Moment hierarchy for the spin-1/2 Heisenberg model on the rhombus-decorated CdSO₄ net, J = (1, 1)

Spins 1/2 sit on the infinite CdSO₄ net with every bond replaced by two paths of two bonds. Its 3D cell has ten sites (A1, A2, B1 to B4, C1 to C4), and B1(−1,0,0) is B1 shifted by (−1,0,0) cells. Each cell's 16 bonds form two symmetry classes:
class 1, J₁ = 1: A1–B1, A1–B1(−1,0,0), A1–B4, A1–B4(1,0,0), A2–B2, A2–B2(0,−1,0), A2–B3, A2–B3(0,−1,0) (making one-dimensional strands)
class 2, J₂ = 1: A1–C1, A1–C2, A1–C3, A1–C4(0,0,1), A2–C1, A2–C2, A2–C3(0,0,−1), A2–C4 (making one-dimensional strands)
H = Σ J Sᵢ·Sⱼ counts each bond once, with ħ = 1. Bound the ground-state energy per site, e.

Bounds and proved ranges are rounded outwards (lower ends down, upper ends up), and a tiny safety margin can shift even round values. Gaps and percentages come from the printed numbers.

Let c₁, c₂ be the means of ⟨S·S⟩ over each class. Then e = 0.8 c₁ + 0.8 c₂. Squares give a first bound. Their four-spin terms cancel by S×S = iS, and an unbonded pair is given its extreme S·S.
Let S be A1's spin, and L₁ the sum over B1, B1(−1,0,0), B4, B4(1,0,0) and L₂ the sum over C1, C2, C3, C4(0,0,1). For U = −5S − 0.5 L₁ − 0.5 L₂ + iS×(L₁ + L₂) and V = 2.5 + S·(L₁ + L₂),
  0 ≤ U†·U + V² = 25 + 18S·L₁ + 18S·L₂ + L₁² + 2L₁·L₂ + L₂².
On average S·L₁ = 4c₁, S·L₂ = 4c₂, L₁² ≤ 6, L₁·L₂ ≤ 4 and L₂² ≤ 6, so 72c₁ + 72c₂ ≥ −45.
Multiplying by 1/90 gives e ≥ −0.5000.

Any state bounds e from above. These repeat a unit along the given cell vectors, perhaps with commuting or disjoint gates on top, so that interval arithmetic can evaluate them on the infinite lattice.
optimized unit | repeated by | e ≤
ten unentangled spins | (1,0,0) (0,1,0) (0,0,1) | −0.4 + 10⁻⁶
ten spins with 16 commuting gates exp(−iθSᶻSᶻ), one a bond, in local axes | (1,0,0) (0,1,0) (0,0,1) | −0.4878
one 10-site cluster | (1,0,0) (0,1,0) (0,0,1) | −0.4590
one 10-site cluster joined by two 4-site gates | (1,0,0) (0,1,0) (0,0,1) | −0.4863

The matrix ⟨P†Q⟩ over any list of operators is positive semidefinite in every state. A ground state averaged over symmetries keeps its energy, so entries can be equated under translations and 32 point operations, and many vanish or coincide by spin symmetries and time reversal. Optimizing over the remaining entries, or moments, is a semidefinite program, whose dual certificate is verified in interval arithmetic. Lists are centred on A1, B1 and C1, with 1 included, and reach is the sum of an operator's sites' distances from the centre, in bonds. For example, with A1, B1, C1 as sites 0 to 2, the matrix's real part, summed over components, includes
P \ Q | S₀ | S₁ | S₂ | iS₀×S₁ | iS₀×S₂
S₀ | 3/4 | c₁ | c₂ | −c₁ | −c₂
S₁ | c₁ | 3/4 | ⟨S₁·S₂⟩ | c₁ | 0
S₂ | c₂ | ⟨S₁·S₂⟩ | 3/4 | 0 | c₂
iS₀×S₁ | −c₁ | c₁ | 0 | 3/8 − (1/2)c₁ | (1/2)⟨S₁·S₂⟩
iS₀×S₂ | −c₂ | 0 | c₂ | (1/2)⟨S₁·S₂⟩ | 3/8 − (1/2)c₂

rung | operators added (how many at each centre) | moments | e ≥ | relative gap to −0.4878 | uncertified c₁, c₂ | seconds
1 | Sᵢ to reach 1 (9+3+3) | 12 | −1.2001 | 146% | −0.75, −0.75 | <0.1
2 | Sᵢ to reach 4 (49+58+58) | 160 | −1.2001 | 146% | −0.75, −0.75 | 0.1
3 | Sᵢ·Sⱼ on bonds to reach 5 (40+28+28) | 250 | −0.7447 | 53% | −0.47, −0.47 | 0.2
4 | Sᵢ×Sⱼ on bonds to reach 5 (40+28+28) | 428 | −0.5515 | 13% | −0.34, −0.34 | 0.4
5 | rank-2 SᵢSⱼ on bonds to reach 5 (40+28+28) | 428 | −0.5515 | 13% | −0.34, −0.34 | 0.5
6 | products of spins two steps apart to reach 2 (96+42+42) | 961 | −0.4954 | 1.6% | −0.31, −0.31 | 1
7 | three-spin products to reach 2 (112+4+4) | 1263 | −0.4945 | 1.4% | −0.31, −0.31 | 3
8 | three-spin products to reach 5 (160+232+232) | 4243 | −0.4938 | 1.2% | −0.31, −0.31 | 42
Rank 2 is the symmetric traceless part of the tensor product, and pairs two steps apart get all three products. Three-spin products live on connected triples, as Sᵢ(Sⱼ·Sₖ) and Sᵢ·(Sⱼ×Sₖ). The levels of an eight-arm star require 4c₁ + 4c₂ ≥ −2.5, but rungs 1, 2, 3, 4 and 5 have −6.00, −6.00, −3.76, −2.72 and −2.72. Rung 6 has −2.48.

Starting from rung 7's −0.4945, each group of operators is either dropped or extended by one shell, and the extensions' gains were used to choose rung 8:
operators | e ≥ if dropped | next reach (how many) | moments | e ≥ if extended
Sᵢ | −0.4967 | 5 (121+76+76) | 2009 | −0.4944
Sᵢ·Sⱼ on bonds | −0.4945 | 7 (64+64+64) | 1526 | −0.4945
Sᵢ×Sⱼ on bonds | −0.4993 | 7 (64+64+64) | 1783 | −0.4943
rank-2 SᵢSⱼ on bonds | −0.4945 | 7 (64+64+64) | 2046 | −0.4945
products of spins two steps apart | −0.4958 | 4 (240+186+186) | 2580 | −0.4943
three-spin products | −0.4954 | 3 (144+60+60) | 1581 | −0.4939
Dropping Sᵢ×Sⱼ on bonds costs most, 0.0048 or 72% of that rung's gap. Of the extensions that were run, that of three-spin products gains most, 0.0006 or 9.0% of that rung's gap. Adding Sᵢ·Sⱼ on bonds gained 0.4554 at first, but none of that is lost by dropping them now.

Rung 8 raises the −0.5000 worked out above to −0.4938, with a separate certificate that isn't printed. So −0.4938 ≤ e ≤ −0.4878, which is 0.0878 to 0.0938 below the unentangled state's −0.4. Quantum Monte Carlo on 1440 sites at temperature 1/40 gives an uncertified −0.4920 ± 0.0001, 30% of the way from the lower bound to the upper. Minimizing and maximizing a mean under rung 7 and e ≤ −0.4878 bounds it too.
symmetry-averaged mean | rung 8, uncertified | best trial state | proved range
c₁ | −0.309 | −0.305 | −0.337 to −0.273
c₂ | −0.309 | −0.305 | −0.337 to −0.273
S·S on A1–A2 (2 steps) | 0.188 | not run | 0.121 to 0.229
S·S on A1–A1(1,0,0) (2 steps) | 0.188 | not run | 0.121 to 0.229
S·S on A1–B2 (3 steps) | −0.198 | not run | −0.247 to −0.133
S·S on A1–C1(1,0,0) (3 steps) | −0.198 | not run | −0.247 to −0.133
S·S on A1–A2(1,0,0) (4 steps) | 0.166 | not run | not run

At other values of the spin S, rung 7 and a state with commuting gates, its repeating unit and angles chosen afresh for each row, give these bounds, beside the rung's uncertified means, all divided by S²:
S | e/S² ≥ | e/S² ≤ | relative gap | c₁ | c₂ | S·S on A1–A2
1 | −1.7866 | −1.7678 | 1.1% | −1.12 | −1.12 | 0.86
3/2 | −1.7235 | −1.7101 | 0.78% | −1.08 | −1.08 | 0.90
2 | −1.6922 | −1.6819 | 0.61% | −1.06 | −1.06 | 0.93
5/2 | −1.6736 | −1.6652 | 0.50% | −1.05 | −1.05 | 0.94
3 | −1.6612 | −1.6542 | 0.42% | −1.04 | −1.04 | 0.95